Bottom of the lowest band, from local energies, in a body-centred orthorhombic lattice with space group Ima2

A particle in the infinite continuum has H = −∇² + V, where

V = −C₁ + C₂ + 1.5 C₃
C₁ = sin x sin y
C₂ = cos y cos z
C₃ = cos 2x cos y sin z

The coordinates are the phases bᵢ·r of the conventional cell's reciprocal basis, so ∇² = ∂x² + 1.5∂y² + 2∂z², with energies in units of ħ²b₁²/2m. Reciprocal vectors G = (h, j, l) have integer entries with h + j + l even, and |G|² = h² + 1.5j² + 2l². Bound the least energy E₀, which is measured from V's mean.

Bounds and percentage ranges are rounded outwards (lower limits down, upper ones up). Percentages come from the printed numbers.

Term by term V ≥ −(1×1 + 1×1 + 1.5×1) = −3.5, and subdividing the cell proves V ≥ v = −2.07. To improve on E₀ ≥ −2.07, write H = (∇ + ∇S)†·(∇ + ∇S) + ε, with S real and periodic. Here ε = V + ∇²S − |∇S|² is the local energy of exp(−S). The first term is nonnegative and annihilates exp(−S), so min ε ≤ E₀ ≤ max ε (Barta).

Build S from C₁, C₂ and C₃. Each symmetrized wave C below has −∇²C = tC, so its coefficient in ∇Cᵢ·∇Cⱼ is that in CᵢCⱼ times (tᵢ + tⱼ − t)/2.

wave | t | size at most
C₁ | 2.5 | 1
C₂ | 3.5 | 1
C₃ | 7.5 | 1
C₄ = cos 2x | 4 | 1
C₅ = cos 2y | 6 | 1
C₆ = cos 2z | 8 | 1
C₇ = sin x sin 2y cos z | 9 | 1
C₈ = sin x sin 2y sin z | 9 | 1
C₉ = cos 2x cos 2y | 10 | 1
C₁₀ = cos 2x sin 2z | 12 | 1
C₁₁ = cos 2y cos 2z | 14 | 1
C₁₂ = cos 4x | 16 | 1
C₁₃ = sin 3x sin 2y sin z | 17 | 1
C₁₄ = cos 2x cos 2y sin 2z | 18 | 1
C₁₅ = cos 4x cos 2y | 22 | 1
C₁₆ = cos 4x cos 2z | 24 | 1
C₁₇ = cos 4x cos 2y cos 2z | 30 | 1

C₁² = 1/4 − (1/4) C₄ − (1/4) C₅ + (1/4) C₉, so |∇C₁|² = 5/8 − (1/8) C₄ + (1/8) C₅ − (5/8) C₉
C₁C₂ = (1/2) C₇, so ∇C₁·∇C₂ = −(3/4) C₇
C₁C₃ = −(1/4) C₈ + (1/4) C₁₃, so ∇C₁·∇C₃ = −(1/8) C₈ − (7/8) C₁₃
C₂² = 1/4 + (1/4) C₅ + (1/4) C₆ + (1/4) C₁₁, so |∇C₂|² = 7/8 + (1/8) C₅ − (1/8) C₆ − (7/8) C₁₁
C₂C₃ = (1/4) C₁₀ + (1/4) C₁₄, so ∇C₂·∇C₃ = −(1/8) C₁₀ − (7/8) C₁₄
C₃² = 1/8 + (1/8) C₅ − (1/8) C₆ − (1/8) C₁₁ + (1/8) C₁₂ + (1/8) C₁₅ − (1/8) C₁₆ − (1/8) C₁₇, so |∇C₃|² = 15/16 + (9/16) C₅ − (7/16) C₆ − (1/16) C₁₁ − (1/16) C₁₂ − (7/16) C₁₅ + (9/16) C₁₆ + (15/16) C₁₇

For S = s₁C₁ + s₂C₂ + s₃C₃, ε has mean −0.625 s₁² − 0.875 s₂² − 0.9375 s₃², and its terms include C₁ times −1 − 2.5 s₁, C₂ times 1 − 3.5 s₂ and C₃ times 1.5 − 7.5 s₃.

The coefficients −0.4, 2/7 and 0.2 would make ∇²S cancel V. Tuned for a term-by-term estimate, S = −0.4 C₁ + 0.28 C₂ + 0.2 C₃ gives
ε = −0.2061 + 0.02 C₂ + 0.02 C₄ − 0.0523 C₅ + 0.0273 C₆ − 0.168 C₇ − 0.02 C₈ + 0.1 C₉ + 0.014 C₁₀ + 0.0711 C₁₁ + 0.0025 C₁₂ − 0.14 C₁₃ + 0.098 C₁₄ + 0.0175 C₁₅ − 0.0225 C₁₆ − 0.0375 C₁₇.
The waves add up to at most 0.8107 in size, so E₀ ≥ −1.017.

Tuned for the true minimum, S = −0.32 C₁ + 0.24 C₂ + 0.19 C₃ gives
ε = −0.14824375 − 0.2 C₁ + 0.16 C₂ + 0.075 C₃ + 0.0128 C₄ − 0.04030625 C₅ + 0.02299375 C₆ − 0.1152 C₇ − 0.0152 C₈ + 0.064 C₉ + 0.0114 C₁₀ + 0.05265625 C₁₁ + 0.00225625 C₁₂ − 0.1064 C₁₃ + 0.0798 C₁₄ + 0.01579375 C₁₅ − 0.02030625 C₁₆ − 0.03384375 C₁₇.
At (π/2, 0, π), ε ≈ −0.386, and subdivision proves −0.424 ≤ ε ≤ 0.27 everywhere.

Since min ε is concave in S, it can be maximized numerically, and then proved by subdivision. The listed waves join S in order of their terms' sizes in the last ε above. The shortfall is measured from the upper end of −0.2010 ≤ E₀ ≤ −0.2009, which Ritz's method and a Schur complement give in 516 fully symmetric functions (the ground state is positive, so it has that symmetry).

waves in S | rounded coefficients of C₁, C₂, C₃ | E₀ ≥ | relative shortfall | time
C₁, C₂ and C₃ | −0.32, 0.24, 0.19 | −0.422 | 110% | 0.1 s
+ C₇, C₁₃ | −0.31, 0.26, 0.19 | −0.398 | 98% | 0.2 s
+ C₉, C₁₁, C₁₄ | −0.37, 0.27, 0.19 | −0.322 | 60% | 0.2 s
+ C₅, C₆, C₁₅, C₁₆, C₁₇ | −0.37, 0.27, 0.20 | −0.256 | 27% | 2.4 s
+ C₄, C₈, C₁₀, C₁₂ | −0.37, 0.27, 0.20 | −0.231 | 15% | 0.6 s
+ 17 more from the previous row's ε | −0.38, 0.28, 0.20 | −0.217 | 8.0% | 1.0 s

Add one wave to C₁, C₂ and C₃ and optimize again, for six of the 14 others. C₅ with a rounded coefficient of −0.011 gives E₀ ≥ −0.371 (removing 23% of the shortfall), C₉ with 0.011 gives −0.415 (3.2%), C₁₁ with 0.0041 gives −0.396 (12%) and C₁₃ with −0.0053 gives −0.401 (9.5%). C₇ and C₁₄ each remove little or nothing.

Second-order perturbation theory gives −1²×(1/4)/2.5 − 1²×(1/4)/3.5 − 1.5²×(1/8)/7.5 ≈ −0.2089, which is provably too low, by 3.9% to 4.0% of |E₀|.